Sum-rule bounds on the Van Vleck susceptibility of cyanogen

Cyanogen, NCCN, is linear, in the order N–C–C–N along z. It has N–C = 1.16 Å and C–C = 1.39 Å. Ĥ is the Coulomb Hamiltonian of 10 electrons (16 more are frozen) in 10 orbitals: 5σg² 1πu⁴ 1πg⁴ of Hartree–Fock (RHF) in aug-cc-pVDZ, and the 5 virtual combinations spanning their coupled response to a magnetic field along x. Its rounded integrals define a finite-basis problem, not the continuum one. Energies are in Eh, with totals counted from E(RHF) = −184.610 Eh. The Fock levels are 5σg −0.624 (92% on N), 1πu −0.599 (61% on C), 1πg −0.497 (64% on N), v₁ 0.472, v₂ 0.526, v₃ 0.665, v₄ 0.677 and v₅ 0.827. Percentages are uncertified weights of orbitals on sets of like atoms and, below, of vectors in excitations i → a of the RHF determinant (only the largest are listed).

ψ is the lowest of 2528 ¹Ag states (in D₂h). An excited state n, at ω above it, has strength s = |⟨n|L_x|ψ⟩|², with the electrons' angular momentum taken about the centre of nuclear charge. Bound ξ_xx = ½Σs/ω in atomic units, from the sums m_k = Σsωᵏ, which are expectation values in ψ, and a sharp floor under ω. Bounds are rounded outwards. Widths are taken from the printed bounds; other table entries, intermediate steps and diagnostics use unrounded values.

L_x takes ψ into 2428 excited ¹B₃g states, as 27% 5σg → v₁, 26% 1πg → v₂ and 18% 1πg → v₄. The lowest (83% 1πg → v₂) has ω ≥ Δ = 0.756. Both ψ and Δ come from an untimed diagonalization, and are then verified. The sums are m₀ = 40.7905, m₁ = 38.2896, m₂ = 36.5435 and m₃ = 35.5267. Putting every ω at Δ gives Unsöld's ξ_xx ≤ ½m₀/Δ = 20.395/0.756 ≈ 27.0. The mean is a₁ = m₁/m₀ = 0.93869, so by convexity ξ_xx ≥ 20.395/0.93869 ≈ 21.72. With the variance b₁² = m₂/m₀ − a₁² ≈ 0.01474, the worst case is a 2×2 matrix with elements a₁, b₁ and a* that has one level at Δ. That needs a* = 0.756 + 0.01474/(0.93869 − 0.756) ≈ 0.8367, so ξ_xx ≤ 20.395/(0.93869 − 0.01474/0.8367) ≈ 22.15. From m₃ the true element is a₂ ≈ 1.096, and 20.395/(0.93869 − 0.01474/1.096) ≈ 22.04 is a lower bound again. In general the sums through m_2k fix k Lanczos steps, and ξ_xx = ½m₀/(a₁ − b₁²/(a₂ − b₂²/…)). As the derivatives of 1/ω alternate in sign, this is too low when cut off after a_k (Gauss), and too high when closed by the a* that puts a pole at Δ (Radau):
k | a_k | b_k | a* | ξ_xx ≥ | ≤ | width/middle
1 | 0.9387 | 0.1214 | 0.8367 | 21.72 | 22.15 | 2.0%
2 | 1.096 | 0.3203 | 1.152 | 22.043 | 22.072 | 0.13%
3 | 1.763 | 0.6317 | 1.409 | 22.0612 | 22.0650 | 0.017%

The 3 steps take 16 ms. At k = 2, Gauss puts the rounded strengths 31.49 at 0.873 and 9.30 at 1.162, and Radau 8.59 at 0.756, 31.16 at 0.972 and 1.04 at 1.459. The uncertified spectrum's main lines are 5.03 at 0.756 (83% 1πg → v₂), 20.5 at 0.922 (71% 1πg → v₄) and 6.96 at 1.038 (89% 1πu → v₃). Radau's pole at Δ gives 26% of its bound, and the real level 15% of ξ_xx. The upper side has 26% of the unrounded slack.

For comparison, coupled Hartree–Fock with all electrons and all of aug-cc-pVDZ gives ξ_xx = 40.0 (uncertified).